Consistent marginals for a spin-½ Heisenberg strip with four sites, one triangle, one square and one pendant spin per cell

Each cell n ∈ ℤ has spins aₙ, bₙ, cₙ and dₙ of length ½ (ħ = 1), and

H = Σₙ [aₙ·bₙ + bₙ·cₙ + aₙ·cₙ + bₙ·dₙ + bₙ·bₙ₊₁ + cₙ·aₙ₊₁].

Bound the ground-state energy per cell, e, by requiring a cluster's density matrix to look translation invariant.

Gaps and percentages come from the printed, rounded numbers.

On the consecutive sites a₁, b₁, c₁, d₁, a₂, b₂, c₂, d₂ (written a₁…d₂), sharing each term equally among its copies gives

K = (1/2) (a₁·b₁ + a₂·b₂ + b₁·c₁ + b₂·c₂ + a₁·c₁ + a₂·c₂ + b₁·d₁ + b₂·d₂) + b₁·b₂ + c₁·a₂,

whose translates add up to H. The lowest sectors of K begin at −2.11073 for total spin 0 (14 multiplets), −2.003 for 1 (28) and −1.723 for 2 (20). So e ≥ −2.1108 (bounds are verified and rounded outwards). Averaged over translations, the true state has the same reduced density matrix (marginal) on a₁…d₁ and a₂…d₂, and minimizing ⟨K⟩ under that condition raises the bound to −2.0846. To see what matters, each row below requires one more operator to have the same mean on all its copies in the cluster. Each was picked for its gain and simplicity, from up to 13 tried at that step.

operator | copies' means in the previous optimal density matrix | e ≥ | part of the full gain so far
aₙ·bₙ | −0.26, −0.03 | −2.0877 | 88%
cₙ·dₙ | 0.053, 0.118 | −2.0851 | 98%

The multipliers of these conditions add terms that cancel between translates. Rounded, they give the certificate

K′ = 0.4 a₁·b₁ + 0.6 a₂·b₂ + 0.5 b₁·c₁ + 0.5 b₂·c₂ + 0.5 a₁·c₁ + 0.5 a₂·c₂ + 0.5 b₁·d₁ + 0.5 b₂·d₂ + b₁·b₂ + c₁·a₂ − 0.1 c₁·d₁ + 0.1 c₂·d₂.

The lowest sectors of K′ begin at −2.085302 for total spin 0, −1.969 for 1 and −1.725 for 2. So e ≥ −2.08531. The last row's −2.0851 uses the multipliers before rounding, and the full −2.0846 uses all the conditions, in separate certificates.

Matrix-product states of bond dimension χ give e ≤ −1.511 (χ = 2), −1.793 (χ = 4), −1.863 (χ = 8), −1.875 (χ = 16) and −1.877 (χ = 32). The best product state found has −1.125, so the correlation energy is about 0.752. The table's three lower bounds impose no condition, equal means for the terms of H, and equal marginals. The gap from the third to −1.877 is given relative to the correlation energy.

best cluster tried of each length | states | no condition | terms of H | marginals | gap | time
a₁…b₂ | 64 | −2.282 | −2.088 | −2.088 | 28% | 0.05 s
d₁…b₃ | 128 | −2.282 | −2.088 | −2.086 | 28% | 0.03 s
a₁…d₂ | 256 | −2.1108 | −2.087 | −2.0846 | 28% | 0.08 s
b₁…b₃ | 512 | −2.194 | −1.980 | −1.970 | 12% | 0.07 s
b₁…c₃ | 1024 | −2.045 | −1.932 | −1.919 | 5.6% | 0.2 s
d₁…b₄ | 2048 | −2.080 | −1.928 | −1.910 | 4.4% | 0.8 s
d₁…c₄ | 4096 | −2.036 | −1.921 | −1.900 | 3.1% | 6 s

Hence −1.900 ≤ e ≤ −1.877. The lower bound comes from the marginals on d₁…c₄, by a separate certificate that is not printed. On d₁…c₄, operators outside H close 48% of the gap left at −1.921.

uncertified mean | optimum on 8 spins | on 12 | trial state
aₙ·bₙ | −0.110 | −0.138 | −0.161
bₙ·cₙ | −0.110 | −0.142 | −0.161
aₙ·cₙ | −0.334 | −0.214 | −0.150
bₙ·dₙ | −0.468 | −0.562 | −0.577
bₙ·bₙ₊₁ | −0.481 | −0.248 | −0.210
cₙ·aₙ₊₁ | −0.582 | −0.595 | −0.619
cₙ·dₙ | 0.073 | 0.102 | 0.118

The optimum has entropy under 0.01 bits on a₁…d₂ but 2.73 on a₁…d₁, a drop that no translation-invariant state can have. On d₁…c₄ the drop is 1.2 bits.